Effective mass along ∇x from the ground state's density, in a face-centred cubic lattice with space group Fd3̄

In the infinite continuum, H = −∇² + (∇²√ρ)/√ρ has ground state √ρ, where

ρ = 1 − 0.5 C₁ + 0.08 C₂
C₁ = sin(x + y) sin z + cos(x − y) cos z
C₂ = cos(5x + y + 3z) − cos(5x + y − 3z) + cos(5x − y + 3z) + cos(5x − y − 3z) + cyclic

For small k along ∇x the lowest band is φ|k|². Bound φ = m/m*, which is also a mean-field condensate's superfluid fraction at this density. “+ cyclic” adds the two images, under x → y → z → x, of all the terms before it in its sum.

Bounds and percentage ranges are rounded outwards (lower limits down, upper ones up). Percentages come from the printed numbers.

For periodic u, the state √ρ exp(iκ(x + u)) has energy κ²J, where J = ⟨ρ|∇(x + u)|²⟩ is a mean over the cell. The best u is exact to order κ², so φ = min J. Subdividing the cell proves 0.08 ≤ ρ ≤ 1.92, so φ ≥ 0.08. By Cauchy–Schwarz, any conserved current also gives a lower bound. A uniform one gives φ ≥ 1/⟨1/ρ⟩ ≥ 0.75, and straight streamlines (Leggett) the mean of each line's harmonic mean, φ ≥ 0.77. At fixed x, ρ averages to 1, so no u(x) improves on φ ≤ 1.

Any u has a residual r = ∇·ρ∇(x + u), and correcting it would lower J by exactly ⟨r (−∇·ρ∇)⁻¹ r⟩. Replacing ρ there by its extremes puts the minimum between J − R/0.08 and J − R/1.92, where R = ⟨r (−∇²)⁻¹ r⟩. These 37 waves are needed, with −∇²f = tf:

wave | t | mean square
f₁ = cos(x + y) sin z − sin(x − y) cos z | 3 | 1/2
f₂ = cos(5x + y) sin 3z + sin(5x − y) cos 3z | 35 | 1/2
f₃ = sin(3x + 5y) cos z + cos(3x − 5y) sin z | 35 | 1/2
f₄ = sin(x + 3y) cos 5z − cos(x − 3y) sin 5z | 35 | 1/2
f₅ = cos 2x sin 2y | 8 | 1/4
f₆ = cos 2x sin 2z | 8 | 1/4
f₇ = sin 2x cos 2y cos 2z | 12 | 1/8
f₈ = cos 2y sin 4z | 20 | 1/4
f₉ = sin 4x sin 2y sin 2z | 24 | 1/8
f₁₀ = cos 2x cos 4y sin 2z | 24 | 1/8
f₁₁ = cos 2x sin 2y cos 4z | 24 | 1/8
f₁₂ = sin 4x cos 4z | 32 | 1/4
f₁₃ = cos 4x sin 4y cos 2z | 36 | 1/8
f₁₄ = cos 4x cos 2y sin 4z | 36 | 1/8
f₁₅ = sin 2x sin 4y sin 4z | 36 | 1/8
f₁₆ = cos 6x sin 2z | 40 | 1/4
f₁₇ = cos 2x sin 6y | 40 | 1/4
f₁₈ = sin 6x cos 2y cos 2z | 44 | 1/8
f₁₉ = sin 2x cos 6y cos 2z | 44 | 1/8
f₂₀ = sin 2x cos 2y cos 6z | 44 | 1/8
f₂₁ = sin 4y cos 6z | 52 | 1/4
f₂₂ = cos 6x cos 4y sin 2z | 56 | 1/8
f₂₃ = cos 6x sin 2y cos 4z | 56 | 1/8
f₂₄ = sin 4x sin 6y sin 2z | 56 | 1/8
f₂₅ = cos 2x sin 6y cos 4z | 56 | 1/8
f₂₆ = cos 2x cos 4y sin 6z | 56 | 1/8
f₂₇ = cos 8x sin 4y cos 2z | 84 | 1/8
f₂₈ = cos 4x cos 2y sin 8z | 84 | 1/8
f₂₉ = sin 8x cos 4y cos 4z | 96 | 1/8
f₃₀ = sin 4x cos 4y cos 8z | 96 | 1/8
f₃₁ = cos 10x sin 2y | 104 | 1/4
f₃₂ = sin 8x sin 6y sin 2z | 104 | 1/8
f₃₃ = cos 6x sin 2y cos 8z | 104 | 1/8
f₃₄ = cos 8x cos 6y sin 4z | 116 | 1/8
f₃₅ = sin 6x sin 4y sin 8z | 116 | 1/8
f₃₆ = cos 10x sin 6z | 136 | 1/4
f₃₇ = sin 10x cos 2y cos 6z | 140 | 1/8

∇x·∇C₁ = f₁ and ∇x·∇C₂ = −10 f₂ − 6 f₃ − 2 f₄. So u = 0 has r = −0.5 f₁ − 0.8 f₂ − 0.48 f₃ − 0.16 f₄ and R = 0.5²×(1/2)/3 + 0.8²×(1/2)/35 + 0.48²×(1/2)/35 + 0.16²×(1/2)/35 ≈ 0.05447, giving 0.319 ≤ φ ≤ 0.972, which gains nothing from below. Next vary u in f₁ and f₂.

−∇·(C₁∇f₁) = 2 f₅ + 2 f₆ − 3 f₇
−∇·(C₂∇f₁) = 6 f₈ + 4 f₉ − 4 f₁₀ + 4 f₁₁ − 2 f₁₃ + 2 f₁₄ + 2 f₁₅ − 4 f₁₆ + 4 f₁₇ − 6 f₁₈ + 6 f₁₉ − 6 f₂₀ + 10 f₂₁ + 12 f₂₃ − 12 f₂₄ + 12 f₂₆
−∇·(C₁∇f₂) = −14 f₉ + 16 f₁₂ + 17 f₁₄ + 18 f₁₆ + 19 f₁₈ − 22 f₂₃
−∇·(C₂∇f₂) = −12 f₉ + 12 f₁₀ − 18 f₁₃ + 18 f₁₅ + 22 f₁₈ + 22 f₁₉ − 28 f₂₂ − 28 f₂₅ + 42 f₂₇ + 42 f₂₈ + 48 f₂₉ + 48 f₃₀ − 52 f₃₁ − 52 f₃₂ + 52 f₃₃ + 58 f₃₄ − 58 f₃₅ + 68 f₃₆ + 70 f₃₇

With coefficients c₁ and c₂, J = 1 + 0.5 c₁ + 0.8 c₂ + 1.5 c₁² + 17.5 c₂². Near its minimum, u = −0.17 f₁ − 0.02 f₂ has J ≈ 0.9494 and
r = 0.01 f₁ − 0.1 f₂ − 0.48 f₃ − 0.16 f₄ − 0.17 f₅ − 0.17 f₆ + 0.255 f₇ + 0.0816 f₈ + 0.1752 f₉ − 0.0352 f₁₀ + 0.0544 f₁₁ − 0.16 f₁₂ − 0.056 f₁₃ − 0.1428 f₁₄ + 0.056 f₁₅ − 0.2344 f₁₆ + 0.0544 f₁₇ − 0.2364 f₁₈ + 0.1168 f₁₉ − 0.0816 f₂₀ + 0.136 f₂₁ − 0.0448 f₂₂ + 0.3832 f₂₃ − 0.1632 f₂₄ − 0.0448 f₂₅ + 0.1632 f₂₆ + 0.0672 f₂₇ + 0.0672 f₂₈ + 0.0768 f₂₉ + 0.0768 f₃₀ − 0.0832 f₃₁ − 0.0832 f₃₂ + 0.0832 f₃₃ + 0.0928 f₃₄ − 0.0928 f₃₅ + 0.1088 f₃₆ + 0.112 f₃₇.
Then R ≈ 0.00809 (its largest parts being 41% from f₃, 11% from f₅ and 11% from f₆), so 0.848 ≤ φ ≤ 0.946. The best u has the symmetry of ∇x·∇ρ, and all such waves up to a cutoff give:

symmetrized waves in u | J ≤ | φ ≥ | φ ≤ | width/(1 − φ) | time
28 with t ≤ 35 | 0.942 | 0.914 | 0.941 | 44% | 1 ms
65 with t ≤ 59 | 0.9397 | 0.9330 | 0.9395 | 11% | 8 ms
150 with t ≤ 107 | 0.9393 | 0.9360 | 0.9392 | 5.2% | 3 ms
298 with t ≤ 171 | 0.93888 | 0.93831 | 0.93886 | 0.90% | 16 ms

So 1.06512 ≤ m*/m ≤ 1.06575. The table's percentages take 1 − φ as 0.06114. Second order in ρ − 1 gives 1 − 0.05447, which is provably too high, by 10% to 12% of 1 − φ.

Changing the modulation gives:

ρ | second order | certified φ
1 − 0.25 C₁ + 0.04 C₂ | 0.9864 | [0.9860, 0.9861]
1 + 0.08 C₂ | 0.9872 | [0.9868, 0.9869]
1 − 0.5 C₁ | 0.9583 | [0.9555, 0.9556]